A correlation in the Ising model with couplings of both signs on the bilayer square lattice with two types of bond

The infinite bilayer square lattice has sites A and B in each cell (x,y). With a bare letter meaning cell 0, the bonds of type 1 are the translates of A–A(1,0), A–A(0,1) and A–B; those of type 2 are the translates of B–B(1,0) and B–B(0,1). Each site has a spin + or −, and δᵢⱼ is 1 for equal spins and 0 otherwise. The Boltzmann weight has a factor (3/2)^δᵢⱼ for each bond of type 1 and (3/5)^δᵢⱼ for each bond of type 2. Up to a shift of the energy's zero, that is H = −ΣJσᵢσⱼ with βJ₁ = 0.203 and βJ₂ = −0.255. Bound ⟨δᵢⱼ⟩ on sites B and B(1,0), averaged over the lattice's symmetries, in any periodic Gibbs state.

Bounds are rounded outwards (lower ones down, upper ones up), and the gaps between them come from the printed numbers.

Averaging over lattice symmetries and reversing all spins keeps a state Gibbs. In a Gibbs state any finite set of free sites has Boltzmann probabilities given its boundary (the Dobrushin–Lanford–Ruelle equations), but the boundary's distribution is unknown. So any quantity's average lies between its least and greatest conditional mean, and terms that average to zero by symmetry may be added to it first. The tables give these conditional means, with one boundary state for each distinct row of means, and in each ⟨X⟩ is the wanted average.

Let site 0 = B be free, with the boundary 1 = A, 2 = B(1,0), 3 = B(−1,0), 4 = B(0,1), 5 = B(0,−1). Take X = (δ₀₂ + δ₀₃ + δ₀₄ + δ₀₅)/4.
boundary | odds +:− | X
+++++ | 243:1250 | 0.163
++++− | 27:50 | 131/308
+++−− | 3:2 | 1/2
++−−− | 25:6 | 43/124
+−−−− | 625:54 | 54/679
X is least at +−−−−, so ⟨X⟩ ≥ 54/679. X is greatest at +++−−, so ⟨X⟩ ≤ 1/2.

Let sites 0 = A and 1 = B be free, with the boundary 2 = A(1,0), 3 = A(−1,0), 4 = A(0,1), 5 = A(0,−1), 6 = B(1,0), 7 = B(−1,0), 8 = B(0,1), 9 = B(0,−1). Take X = (δ₁₆ + δ₁₇ + δ₁₈ + δ₁₉)/4, Y = δ₀₁ and V = (δ₂₆ + δ₃₇ + δ₄₈ + δ₅₉)/4. By symmetry ⟨Y⟩ = ⟨V⟩.
boundary | odds ++:+−:−+:−− | X | Y | V | X + (1/24)(Y − V)
++++++++ | 6561:33750:864:10000 | 0.1451 | 0.3236 | 1 | 0.1169
+++++++− | 729:1350:96:400 | 169/412 | 0.438 | 3/4 | 0.397
++++++−− | 243:162:32:48 | 1/2 | 3/5 | 1/2 | 0.504
+++++−−− | 6075:1458:800:432 | 0.3578 | 0.7424 | 1/4 | 0.378
++++−−−− | 151875:13122:20000:3888 | 0.090 | 0.825 | 0 | 0.124
+++−++++ | 729:3750:216:2500 | 0.1313 | 0.4488 | 3/4 | 0.119
+++−+++− | 81:150:24:100 | 113/284 | 181/355 | 1 | 0.377
+++−++−+ | 81:150:24:100 | 113/284 | 181/355 | 1/2 | 0.398
+++−++−− | 27:18:8:12 | 1/2 | 3/5 | 3/4 | 0.494
+++−+−−+ | 27:18:8:12 | 1/2 | 3/5 | 1/4 | 0.515
+++−+−−− | 675:162:200:108 | 337/916 | 0.684 | 1/2 | 0.376
+++−−−−+ | 675:162:200:108 | 337/916 | 0.684 | 0 | 0.396
+++−−−−− | 16875:1458:5000:972 | 0.100 | 0.734 | 1/4 | 0.120
++−−++++ | 243:1250:162:1875 | 81/706 | 3/5 | 1/2 | 0.119
++−−+++− | 27:50:18:75 | 13/34 | 3/5 | 3/4 | 0.376
++−−++−− | 3:2:2:3 | 1/2 | 3/5 | 1 | 0.483
++−−+−++ | 27:50:18:75 | 13/34 | 3/5 | 1/4 | 0.397
++−−−−++ | 3:2:2:3 | 1/2 | 3/5 | 0 | 0.525
X + (1/24)(Y − V) is least at ++++++++, so ⟨X⟩ ≥ 0.1169. X is greatest at ++++++−−, +++−++−− and three other rows, so ⟨X⟩ ≤ 1/2.

Let sites 0 = B and 1 = B(0,1) be free, with the boundary 2 = A, 3 = B(1,0), 4 = B(−1,0), 5 = B(0,−1), 6 = A(0,1), 7 = B(1,1), 8 = B(−1,1), 9 = B(0,2). Take X = δ₀₁, Y = (δ₀₆ + δ₁₂)/2 and V = (δ₂₃ + δ₂₄ + δ₂₅ + δ₆₇ + δ₆₈ + δ₆₉)/6. By symmetry ⟨Y⟩ = ⟨V⟩.
boundary | odds ++:+−:−+:−− | X | Y | V | X + (2/5)(Y − V) | X − (1/9)(Y − V)
++++++++ | 6561:33750:33750:62500 | 0.506 | 0.295 | 1 | 0.224 | 0.584
+++++++− | 729:1350:3750:2500 | 0.388 | 0.394 | 5/6 | 0.212 | 0.437
++++++−− | 243:162:1250:300 | 0.278 | 0.485 | 2/3 | 0.205 | 0.298
+++++−−− | 6075:1458:31250:2700 | 0.212 | 0.541 | 1/2 | 0.228 | 0.207
++++−+++ | 1458:16875:7500:31250 | 0.573 | 0.418 | 1/2 | 0.540 | 0.582
++++−++− | 486:2025:2500:3750 | 0.4835 | 0.5271 | 2/3 | 0.428 | 0.499
++++−+−− | 486:729:2500:1350 | 0.362 | 0.675 | 5/6 | 0.299 | 0.380
++++−−−− | 12150:6561:62500:12150 | 0.2603 | 0.7996 | 1 | 0.1801 | 0.283
+++−+++− | 81:150:150:100 | 181/481 | 231/481 | 2/3 | 0.302 | 0.397
+++−++−− | 27:18:50:12 | 39/107 | 61/107 | 1/2 | 0.393 | 0.357
+++−+−−− | 675:162:1250:108 | 0.357 | 0.629 | 1/3 | 0.475 | 0.324
+++−−+++ | 162:1875:300:1250 | 0.39364 | 0.28046 | 1/3 | 0.372 | 0.400
+++−−++− | 54:225:100:150 | 204/529 | 202/529 | 1/2 | 0.338 | 0.399
+++−−+−− | 54:81:100:54 | 108/289 | 154/289 | 2/3 | 0.320 | 0.389
++−−++−− | 75:50:50:12 | 87/187 | 125/187 | 1/3 | 0.599 | 0.428
++−−+−−− | 1875:450:1250:108 | 0.5384 | 0.7399 | 1/6 | 0.768 | 0.475
++−−−+++ | 54:625:36:150 | 204/865 | 138/865 | 1/6 | 0.233 | 0.237
++−−−++− | 6:25:4:6 | 12/41 | 10/41 | 1/3 | 0.257 | 0.303
+−−−+−−− | 15625:3750:3750:324 | 0.6802 | 0.8263 | 0 | 1.011 | 0.5884
+−−−−+++ | 1350:15625:324:1350 | 0.145 | 0.090 | 0 | 0.181 | 0.135
X + (2/5)(Y − V) is least at ++++−−−−, so ⟨X⟩ ≥ 0.1801. X − (1/9)(Y − V) is greatest at +−−−+−−−, so ⟨X⟩ ≤ 0.5884.

Using every such identity gives a linear program for the boundary states' probabilities. Each row below adds one set of free sites, which replaces any that it contains. Gaps are relative to |⟨δᵢⱼ⟩ − 1/2|, the distance from random states, which is 0.140 at the Monte Carlo estimate ⟨δᵢⱼ⟩ ≈ 0.360.
region added | unknowns | ⟨δᵢⱼ⟩ ≥ | ⟨δᵢⱼ⟩ ≤ | gap | time
each single site | 12 | 0.117 | 0.500 | 274% | 0.01 s
B, B(0,1) | 54 | 0.257 | 0.436 | 128% | 0.02 s
A, B | 79 | 0.260 | 0.436 | 126% | 0.02 s
A, A(0,1) | 127 | 0.261 | 0.435 | 124% | 0.04 s
B, B(1,0), B(0,1) | 351 | 0.299 | 0.407 | 77% | 0.2 s
B(−1,0), A, B | 608 | 0.305 | 0.405 | 71% | 0.8 s
B(0,−1), B(−1,0), A, B | 576 | 0.305 | 0.404 | 71% | 0.7 s
B(0,−1), B(−1,0), A, B, B(0,1) | 1,136 | 0.307 | 0.395 | 63% | 4 s
B(0,−1), B(−1,0), A, B, B(1,0), B(0,1) | 362 | 0.307 | 0.395 | 63% | 0.5 s

In row 5, the range is [0.153, 0.561] from one region and its own symmetries alone, the same with identities between single sites and [0.296, 0.411] with those between pairs. The largest shifts, in total variation, that each neighbour alone can cause in a site's distribution sum to as much as 1/5 + 4×96/385 ≈ 1.20, so Dobrushin's criterion does not apply. With the weight (3/2)^(δᵢⱼ) changed to w^(δᵢⱼ), row 5 gives [0.299, 0.402] at w = 8/7, [0.299, 0.403] at w = 5/4, [0.308, 0.417] at w = 2 and [0.337, 0.442] at w = 3.